Moment hierarchy for the spin-1/2 XXZ model on a four-coordinated hexagonal net, J = (1, 1), Δ = 0.5

Spins 1/2 with Pauli matrices X, Y, Z sit on an infinite four-coordinated hexagonal net. Its 3D cell has six sites (A1 to A6), and A3(0,0,−1) is A3 shifted by (0,0,−1) cells. Each cell's twelve bonds form two symmetry classes:
class 1, J₁ = 1: A1–A3, A1–A3(0,0,−1), A2–A4, A2–A4(0,0,1), A5–A6, A5–A6(0,0,−1) (making chains)
class 2, J₂ = 1: A1–A2, A1–A6(0,1,−1), A2–A5(−1,0,1), A3–A4(1,1,1), A3–A5, A4–A6 (making chains)
H = Σ J (XᵢXⱼ + YᵢYⱼ + Δ ZᵢZⱼ) counts each bond once, with Δ = 0.5. Bound the ground-state energy per site, e.

Bounds and proved ranges are rounded outwards (lower ends down, upper ends up). Gaps and percentages come from the printed numbers.

Let t₁, t₂ be the means of ⟨XX + YY⟩ over each class and z₁, z₂ those of ⟨ZZ⟩ over each class. Then e = t₁ + t₂ + 0.5 z₁ + 0.5 z₂. Averaged over spin rotations about z, a bond has ⟨XX⟩ = ⟨YY⟩ = t/2. One bond splits into blocks with ZZ = −1 and 1, with levels −2.5, 1.5, 0.5. Term by term, e ≥ −2 × 2.5 = −5.0000.

Any state bounds e from above. These repeat a unit along the given cell vectors, perhaps with commuting or disjoint gates on top, so that interval arithmetic can evaluate them on the infinite lattice.
optimized unit | repeated by | e ≤
six unentangled spins | (1,0,0) (0,1,0) (0,0,1) | −2 + 10⁻⁶
six spins with 12 commuting gates exp(−iθSᶻSᶻ), one a bond, in local axes | (1,0,0) (0,1,0) (0,0,1) | −2.3361
one 15-site and one 3-site cluster | (1,0,0) (0,1,1) (0,0,3) | −2.2142
one 16-site and one 8-site cluster joined by five 4-site and two 2-site gates | (1,1,−2) (1,0,0) (0,1,2) | −2.3347

The matrix ⟨P†Q⟩ over any list of operators is positive semidefinite in every state. A ground state averaged over symmetries keeps its energy, so entries can be equated under translations and 12 point operations, and many vanish or coincide by spin symmetries and time reversal. Optimizing over the remaining entries, or moments, is a semidefinite program, whose dual certificate is verified in interval arithmetic. The list is centred on A1, with 1 included, and reach is the sum of an operator's sites' distances from the centre, in bonds. For example, with A1, A3, A2, A3(0,0,−1) as sites 0 to 3, the matrix's real part includes
P \ Q | X₀ | X₁ | X₂ | iZ₀Y₂ | iZ₀Y₃
X₀ | 1 | (1/2)t₁ | (1/2)t₂ | (1/2)t₂ | (1/2)t₁
X₁ | (1/2)t₁ | 1 | ⟨X₁X₂⟩ | 0 | 0
X₂ | (1/2)t₂ | ⟨X₁X₂⟩ | 1 | −z₂ | 0
iZ₀Y₂ | (1/2)t₂ | 0 | −z₂ | 1 | ⟨Y₂Y₃⟩
iZ₀Y₃ | (1/2)t₁ | 0 | 0 | ⟨Y₂Y₃⟩ | 1

rung | operators added (how many) | moments | e ≥ | relative gap to −2.3361 | uncertified t₁, t₂, z₁, z₂ | seconds
1 | X, Y, Z to reach 1 (15); H's own bond strings to reach 1 (12) | 12 | −2.7864 | 19% | −1.21, −1.21, −0.37, −0.37 | <0.1
2 | X, Y, Z to reach 2 (51); H's own bond strings to reach 3 (48) | 265 | −2.7864 | 19% | −1.21, −1.21, −0.37, −0.37 | <0.1
3 | other Pauli strings on bonds to reach 1 (24) | 265 | −2.6208 | 12% | −1.16, −1.16, −0.29, −0.29 | <0.1
4 | products of spins two steps apart to reach 2 (162) | 912 | −2.5265 | 8.2% | −1.12, −1.12, −0.28, −0.28 | 0.4
5 | three-spin products to reach 2 (162) | 912 | −2.5106 | 7.5% | −1.11, −1.11, −0.29, −0.29 | 0.5
6 | X, Y, Z to reach 3 (135); other Pauli strings on bonds to reach 3 (96); three-spin products to reach 3 (486) | 3147 | −2.4405 | 4.5% | −1.10, −1.10, −0.25, −0.25 | 11
Three-spin products live on connected triples.

Starting from rung 5's −2.5106, each group of operators is either dropped or extended by one shell, and the extensions' gains were used to choose rung 6:
operators | e ≥ if dropped | next reach (how many) | moments | e ≥ if extended
X, Y, Z | −2.5106 | 3 (135) | 1726 | −2.4751
H's own bond strings | −2.5142 | 5 (156) | 2645 | −2.4954
other Pauli strings on bonds | −2.5106 | 3 (96) | 1477 | −2.4785
products of spins two steps apart | −2.6039 | not run | – | –
three-spin products | −2.5265 | 3 (486) | 1477 | −2.4653
Dropping products of spins two steps apart costs most, 0.0933 or 53% of that rung's gap. Of the extensions that were run, that of three-spin products gains most, 0.0453 or 26% of that rung's gap. Adding other Pauli strings on bonds gained 0.1656 at first, but none of that is lost by dropping them now.

Rung 6 raises the −5.0000 found by hand to −2.4405, with a separate certificate that isn't printed. So −2.4405 ≤ e ≤ −2.3361, which is 0.3361 to 0.4405 below the unentangled state's −2. Quantum Monte Carlo on 960 sites at temperature 1/10 gives an uncertified −2.3660 ± 0.0008, 71% of the way from the lower bound to the upper. Minimizing and maximizing a mean under rung 5 and e ≤ −2.3361 bounds it too.
symmetry-averaged mean | rung 6, uncertified | best trial state | proved range
t₁ | −1.097 | −1.067 | −1.309 to −0.714
t₂ | −1.097 | −1.067 | −1.310 to −0.715
z₁ | −0.245 | −0.203 | not run
z₂ | −0.245 | −0.203 | −0.570 to −0.021
XX on A1–A1(0,0,1) (2 steps) | 0.421 | not run | 0.047 to 0.578
XX on A1–A4 (2 steps) | 0.421 | not run | 0.169 to 0.546
XX on A1–A2(0,0,−1) (3 steps) | −0.415 | not run | −0.733 to 0.209
XX on A1–A6 (3 steps) | −0.415 | not run | not run
XX on A1–A4(0,1,0) (4 steps) | 0.425 | not run | not run

At other values of Δ, rung 5 and a state with commuting gates, its repeating unit and angles chosen afresh for each row, give these bounds, beside the rung's uncertified means:
Δ | e ≥ | e ≤ | relative gap | t₁ | t₂ | z₁ | z₂ | XX on A1–A1(0,0,1)
−0.1 | −2.2256 | −2.1293 | 4.5% | −1.13 | −1.13 | −0.19 | −0.19 | 0.48
0.1 | −2.3081 | −2.1894 | 5.4% | −1.13 | −1.13 | −0.22 | −0.22 | 0.46
0.3 | −2.4029 | −2.2587 | 6.4% | −1.13 | −1.13 | −0.25 | −0.25 | 0.44
0.7 | −2.6328 | −2.4204 | 8.8% | −1.09 | −1.09 | −0.33 | −0.33 | 0.39
0.9 | −2.7760 | −2.5107 | 11% | −1.02 | −1.02 | −0.41 | −0.41 | 0.33
1.3 | −3.2222 | −3.0573 | 5.4% | −0.70 | −0.70 | −0.70 | −0.70 | 0.14